Proving the ground-state spin of a seven-site cluster with 13 bonds as a hopping varies

The seven sites have one orbital each, and the 13 bonds are 1–2–3–4–5–6, 1–5, 2–4, 2–6, 2–7, 3–5, 3–6, 3–7 and 5–7. The Hamiltonian is H = −t Σ hᵢⱼ + U Σ nᵢ↑nᵢ↓ + V Σ (nᵢ − 1)(nⱼ − 1), where hᵢⱼ = Σσ (c†ᵢσ cⱼσ + h.c.) hops along a bond. Here t = 1, U = 4 and V = 1 on the bonds, so energies are in units of t.

Let H(λ) be this Hamiltonian with the hopping on 3–4 multiplied by λ. E(S) is the finite model's lowest energy with six electrons and total spin S. Which spin is lowest at each point of 0.2 ≤ λ ≤ 2.4?

Lower bounds are rounded down, intervals where the spin is proved are rounded inwards, and those that contain a crossing outwards. Percentages come from the printed intervals.

Values on a grid prove nothing in between, but each E is a minimum of functions linear in λ, and so is concave. It therefore lies above the chord through any two lower bounds, between their points, and below the straight line ⟨H(λ)⟩ of any one trial state, whose slope is that state's hopping energy on the scaled bonds per unit λ. The lower bounds below come from verified Cholesky factorizations (the numbers of multiplets are 490 for S = 0 and 588 for S = 1; 2.0 s in all), and the lines from the lowest state at each point, rounded upwards.

λ | E(0) ≥ | line above E(0) | E(1) ≥ | line above E(1) | other spins ≥
0.2 | −6.3078 | −6.3506 + 0.2144λ | −6.2494 | −6.2524 + 0.0155λ | −6.1657
0.4 | −6.2875 | −6.2805 − 0.0172λ | −6.2761 | −6.1824 − 0.234λ | −6.1941
0.5 | −6.2954 | −6.2249 − 0.1407λ | −6.3039 | −6.1437 − 0.3201λ | −6.2205
0.7 | −6.3479 | −6.0796 − 0.3831λ | −6.3850 | −6.0412 − 0.4911λ | −6.2999
1 | −6.5155 | −5.7849 − 0.7305λ | −6.5691 | −5.8384 − 0.7306λ | −6.4869
1.3 | −6.7822 | −5.4345 − 1.0365λ | −6.8195 | −5.6073 − 0.9324λ | −6.7480
1.5 | −7.0063 | −5.2087 − 1.1983λ | −7.0180 | −5.439 − 1.0526λ | −6.9557
1.7 | −7.2591 | −5.0076 − 1.3243λ | −7.2414 | −5.2254 − 1.1857λ | −7.1846
2 | −7.6782 | −4.7563 − 1.4609λ | −7.6338 | −4.7821 − 1.4257λ | −7.5596
2.4 | −8.2885 | −4.4913 − 1.5821λ | −8.2433 | −4.4136 − 1.5956λ | −8.1045

The lines above E(0) from λ = 2 and 2.4 meet at λ ≈ 2.18647, at a height of −7.9505. The nearest rival chord, under E(1), is at −7.9179 there and clears both ends too, so S = 0 on that whole interval. Between λ = 1.7 and 1.5, the chord under E(1) minus the line −5.0076 − 1.3243λ above E(0) goes from 0.01751 to −0.02395, which gives S = 0 from 1.7 down to 1.616. Between λ = 1.5 and 1.7, the chord under E(0) minus the line −5.439 − 1.0526λ above E(1) goes from 0.0116 to −0.03068, which gives S = 1 from 1.5 up to 1.554. The points were chosen one at a time, each near the middle of a long stretch that was still open. Using every interval's chords and the lines from its two ends, they decide this much:

point added | proved | share of the range left open
0.2 and 2.4 | S = 0 on (0.2, 0.25) and (2.34, 2.4) | 95%
1 | S = 0 on (0.2, 0.29) and (2.29, 2.4); S = 1 on (0.89, 1.09) | 82%
1.5 | S = 0 on (0.2, 0.29) and (2.2, 2.4); S = 1 on (0.89, 1.21) and (1.34, 1.53) | 64%
2 | S = 0 on (0.2, 0.29) and (1.81, 2.4); S = 1 on (0.89, 1.21) and (1.34, 1.53) | 46%
0.5 | S = 0 on (0.2, 0.34) and (1.81, 2.4); S = 1 on (0.48, 0.56), (0.82, 1.21) and (1.34, 1.53) | 37%
1.7 | S = 0 on (0.2, 0.34) and (1.62, 2.4); S = 1 on (0.48, 0.56), (0.82, 1.21) and (1.34, 1.55) | 27%
0.7 | S = 0 on (0.2, 0.34) and (1.62, 2.4); S = 1 on (0.48, 1.21) and (1.34, 1.55) | 15%
0.4 | S = 0 on (0.2, 0.44) and (1.62, 2.4); S = 1 on (0.47, 1.21) and (1.34, 1.55) | 10%
1.3 | S = 0 on (0.2, 0.443) and (1.616, 2.4); S = 1 on (0.466, 1.554) | 3.9%

The singlet and the triplet cross somewhere in 0.443 ≤ λ ≤ 0.466. At λ = 0.5 their lines' slopes are −0.1407 and −0.3201, so raising λ favours the triplet. The triplet and the singlet cross somewhere in 1.554 ≤ λ ≤ 1.616. At λ = 1.5 their lines' slopes are −1.0526 and −1.1983, so raising λ favours the singlet.